Three-index conditions on a few orbitals: 2-pyrone (C₅H₄O₂), (8e, 7o)

The model geometry is planar Cs, with these bond lengths in Å: C1–O1 1.20; C1–C2 1.45; C1–O2 1.39; C2–C3 1.35; C3–C4 1.42; C4–C5 1.35; C5–O2 1.33; C2–H1 1.08; C3–H2 1.08; C4–H3 1.08; C5–H4 1.08. Angles: C4–C3–C2 120°, C1–C2–C3 121°, C5–C4–C3 118°, O1–C1–C2 126°, H2–C3–C2 121°, H1–C2–C3 123°, H3–C4–C3 121°, H4–C5–C4 124°. H is the Coulomb Hamiltonian of 8 electrons in the 7 natural orbitals of a ¹A′ CASSCF/6-31G solution, with 21 inner orbitals (21 a′) kept full. This finite model is defined by its integrals in double precision, and its lower bounds say nothing about the continuum.

Orbitals (Cs labels; main atomic weights):
1 (a″): π(C5–O2, C1–O2); O2 2p 83%, C1 2p 9%
2 (a″): π(C–O, C–C); O1 2p 24%, C3 2p 20%, C2 2p 19%
3 (a″): π(C–O, C–C); C4 2p 28%, O1 2p 25%, C5 2p 20%
4 (a″): mixed π; C2 2p 31%, C5 2p 20%, O1 2p 17%
5 (a″): π*(C–C, C–O); C5 2p 27%, C2 2p 26%, C3 2p 25%
6 (a″): π*(C–O, C–C); C1 2p 30%, C4 2p 25%, O1 2p 19%
7 (a″): π*(C–O, C–C); C1 2p 22%, C2 2p 21%, C3 2p 20%

The determinant Φ with occupations |2222000⟩ lies at −341.2137 hartree. E is H's lowest singlet eigenvalue, in millihartree (mEh) from there, and −E will be called the correlation energy. On which orbitals must T1 and T2′ be imposed to mend the DQG lower bound?

Energy bounds are rounded outwards (lower ones down, upper ones up). The gaps and percentages that follow come from the printed numbers.

⟨H⟩ is linear in the one- and two-electron density matrices (the moments), so its minimum under conditions that every state obeys is a lower bound, here certified in interval arithmetic. The minimizing moments are called the optimum. With annihilators a, occupations n = a†a and their total N, ⟨B†B⟩ ≥ 0 for any linear combination B of monomials aa (D), a†a† (Q) or a†a (G). For aaa (T1) or a†aa (T2), the three-electron terms cancel in ⟨B†B + BB†⟩ ≥ 0. T2′ is ⟨B†B + CC†⟩ ≥ 0, where C is of type a†aa and B adds single annihilators to it. The moments are spin-invariant, and obey the sum rules ⟨X(N − 8)⟩ = ⟨XS_z⟩ = 0 for X = 1 or a†a.

Full CI (490 ¹A′ functions) gives a state Ψ with the leading weights |2222000⟩ 0.877, |2220200⟩ 0.025, |2211110⟩ 0.017, |2121101⟩ 0.015, |2112011⟩ 0.0083, |2202020⟩ 0.0062 and occupations 1.996, 1.940, 1.932, 1.878, 0.121, 0.083, 0.051. Ψ proves E ≤ −94.0530 and is numerically exact, so a lower bound's gap to that is its own slack. DQG gives E ≥ −102.23 in 0.2 s, a gap of 8.177 mEh, or 8.7% of the correlation energy.

Restricted to k orbitals, T1 and T2′ are matrices with one row for each operator, or k(2k² − k + 1) spin-adapted rows. The DQG optimum, with (uncertified) occupations 1.991, 1.935, 1.928, 1.869, 0.134, 0.087, 0.056, violates them by over 10⁻⁵ on 0 of the 21 pairs, 10 of the 35 triples and 32 of the 35 quadruples of orbitals. An eigenvalue is the least value of a condition's mean square over B with coefficients of norm 1. Each line below adds the conditions on one of the most violated sets to DQG, or on all sets of a size at once, as separate matrices.
orbitals | rows | lowest eigenvalue | E ≥ | DQG gap closed
{2,3,4} | 48 | −0.0049 | −102.17 | 0.7%
{2,5,7} | 48 | −0.0028 | −102.20 | 0.4%
{2,3,6} | 48 | −0.0021 | −102.23 | 0%
{2,3,6,7} | 116 | −0.0098 | −101.63 | 7.3%
{2,3,4,6} | 116 | −0.0060 | −102.07 | 2.0%
{2,3,5,6} | 116 | −0.0059 | −102.14 | 1.1%
{2,3,4,5} | 116 | −0.0057 | −101.80 | 5.3%
all pairs | 294 | – | −102.23 | 0%
all triples | 1680 | – | −102.08 | 1.8%
all quadruples | 4060 | – | −101.11 | 14%

Now grow the best of those quadruples, 2, 3 [π(C–O, C–C)] and 6, 7 [π*(C–O, C–C)], by adding each time the orbital that exposes the lowest eigenvalue. With 116 rows on {2,3,6,7} (0.3 s), E ≥ −101.63: 7.3% of the DQG gap is closed.

Adding orbital 1, 4 or 5 would expose an eigenvalue of −0.0027, −0.0077 or −0.0088, so 5 [π*(C–C, C–O)] is next. The previous optimum violates T1 on the enlarged set. Take B₁ = a₆↑a₅↑a₃↑ and B₂ = a₇↑a₅↑a₂↑ (braces are anticommutators).
rounded mean of | Ψ | optimum
{B₁†, B₁} = n₃↑n₅↑n₆↑ + (1−n₃↑)(1−n₅↑)(1−n₆↑) = 1 − n₃↑ − n₅↑ − n₆↑ + n₃↑n₅↑ + n₃↑n₆↑ + n₅↑n₆↑ | 0.00722 | 0.00786
{B₂†, B₂} = n₂↑n₅↑n₇↑ + (1−n₂↑)(1−n₅↑)(1−n₇↑) | 0.00918 | 0.00451
{B₁†, B₂} = [n₅↑ + (1−n₅↑)]a†₃↑a†₆↑a₇↑a₂↑ = a†₃↑a†₆↑a₇↑a₂↑ | −0.00694 | −0.00654
In the last column the cross term's size exceeds the Cauchy–Schwarz limit √(0.00786×0.00451) = 0.00595. For B = B₁ + B₂, ⟨B†B + BB†⟩ = 0.00786 + 0.00451 − 2×0.00654 = −0.00071, against 0.00252 in Ψ.
The previous optimum violates T2′ on the enlarged set. Take B₁ = a†₃↓a₅↑a₃↑, B₂ = a†₆↓a₆↑a₅↑, B₃ = a†₂↓a₅↑a₂↑ and B₄ = a†₇↓a₇↑a₅↑.
rounded mean of | Ψ | optimum
{B₁†, B₁} = n₃↑(1−n₃↓)n₅↑ + (1−n₃↑)n₃↓(1−n₅↑) = n₃↓ − n₃↑n₃↓ + n₃↑n₅↑ − n₃↓n₅↑ | 0.01705 | 0.01217
{B₂†, B₂} = n₅↑n₆↑(1−n₆↓) + (1−n₅↑)(1−n₆↑)n₆↓ | 0.01074 | 0.01158
{B₃†, B₃} = n₂↑(1−n₂↓)n₅↑ + (1−n₂↑)n₂↓(1−n₅↑) | 0.01565 | 0.01138
{B₄†, B₄} = n₅↑n₇↑(1−n₇↓) + (1−n₅↑)(1−n₇↑)n₇↓ | 0.00853 | 0.00443
{B₁†, B₂} = −[n₅↑ + (1−n₅↑)]a†₃↑a†₆↓a₆↑a₃↓ = −a†₃↑a†₆↓a₆↑a₃↓ | −0.00098 | −0.00144
{B₁†, B₃} = [n₅↑ + (1−n₅↑)]a†₂↓a†₃↑a₃↓a₂↑ = a†₂↓a†₃↑a₃↓a₂↑ | −0.00702 | −0.00477
{B₁†, B₄} = −[n₅↑ + (1−n₅↑)]a†₃↑a†₇↓a₇↑a₃↓ = −a†₃↑a†₇↓a₇↑a₃↓ | −0.00054 | −0.00125
{B₂†, B₃} = −[n₅↑ + (1−n₅↑)]a†₂↓a†₆↑a₆↓a₂↑ = −a†₂↓a†₆↑a₆↓a₂↑ | 0.00000 | −0.00009
{B₂†, B₄} = [n₅↑ + (1−n₅↑)]a†₆↑a†₇↓a₇↑a₆↓ = a†₆↑a†₇↓a₇↑a₆↓ | −0.00744 | −0.00641
{B₃†, B₄} = −[n₅↑ + (1−n₅↑)]a†₂↑a†₇↓a₇↑a₂↓ = −a†₂↑a†₇↓a₇↑a₂↓ | −0.00199 | −0.00295
For B = B₁ + 2B₂ + B₃ + 3B₄, the last column gives ⟨B†B + BB†⟩ = 0.01217 + 4×0.01158 + 0.01138 + 9×0.00443 − 4×0.00144 − 2×0.00477 − 6×0.00125 − 4×0.00009 − 12×0.00641 − 6×0.00295 = −0.00804, against 0.03001 in Ψ. With 230 rows on {2,3,5,6,7} (0.5 s), E ≥ −100.38: 23% of the DQG gap is closed.

Adding orbital 1 or 4 would expose an eigenvalue of −0.0041 or −0.012, so 4 [mixed π] is next. The previous optimum violates T1 on the enlarged set. Take B₁ = a₅↑a₃↑a₂↑, B₂ = a₇↑a₄↑a₂↑ and B₃ = a₆↑a₄↑a₃↑.
rounded mean of | Ψ | optimum
{B₁†, B₁} = n₂↑n₃↑n₅↑ + (1−n₂↑)(1−n₃↑)(1−n₅↑) = 1 − n₂↑ − n₃↑ − n₅↑ + n₂↑n₃↑ + n₂↑n₅↑ + n₃↑n₅↑ | 0.03398 | 0.03174
{B₂†, B₂} = n₂↑n₄↑n₇↑ + (1−n₂↑)(1−n₄↑)(1−n₇↑) | 0.00727 | 0.00719
{B₃†, B₃} = n₃↑n₄↑n₆↑ + (1−n₃↑)(1−n₄↑)(1−n₆↑) | 0.00958 | 0.00673
{B₁†, B₂} = [n₂↑ + (1−n₂↑)]a†₃↑a†₅↑a₇↑a₄↑ = a†₃↑a†₅↑a₇↑a₄↑ | −0.00571 | −0.00707
{B₁†, B₃} = −[n₃↑ + (1−n₃↑)]a†₂↑a†₅↑a₆↑a₄↑ = −a†₂↑a†₅↑a₆↑a₄↑ | 0.00043 | −0.00083
{B₂†, B₃} = [n₄↑ + (1−n₄↑)]a†₂↑a†₇↑a₆↑a₃↑ = a†₂↑a†₇↑a₆↑a₃↑ | −0.00694 | −0.00619
For B = B₁ + 4B₂ + 4B₃, the last column gives ⟨B†B + BB†⟩ = 0.03174 + 16×0.00719 + 16×0.00673 − 8×0.00707 − 8×0.00083 − 32×0.00619 = −0.00682, against 0.03926 in Ψ. With 402 rows on {2,3,4,5,6,7} (1.3 s), E ≥ −97.19: 62% of the DQG gap is closed.

Orbital 1 [π(C5–O2, C1–O2)] comes last. With 644 rows on {1,2,3,4,5,6,7} (4.2 s), E ≥ −94.2342: 98% of the DQG gap is closed, and 0.1812 mEh (0.19% of the correlation energy) is left.

Leaving one orbital out loses part of the full gain, from DQG to T1 and T2′ on all orbitals:
orbital | occupation in Ψ | E ≥ | share of the full gain lost
1 [π(C5–O2, C1–O2)] | 1.996 | −97.19 | 37%
2 [π(C–O, C–C)] | 1.940 | −99.78 | 69%
3 [π(C–O, C–C)] | 1.932 | −99.63 | 67%
4 [mixed π] | 1.878 | −99.30 | 63%
5 [π*(C–C, C–O)] | 0.121 | −99.44 | 65%
6 [π*(C–O, C–C)] | 0.083 | −99.92 | 71%
7 [π*(C–O, C–C)] | 0.051 | −99.20 | 62%

So 6 of the 7 orbitals, with 62% of the rows, bring 63% of what all 7 gain.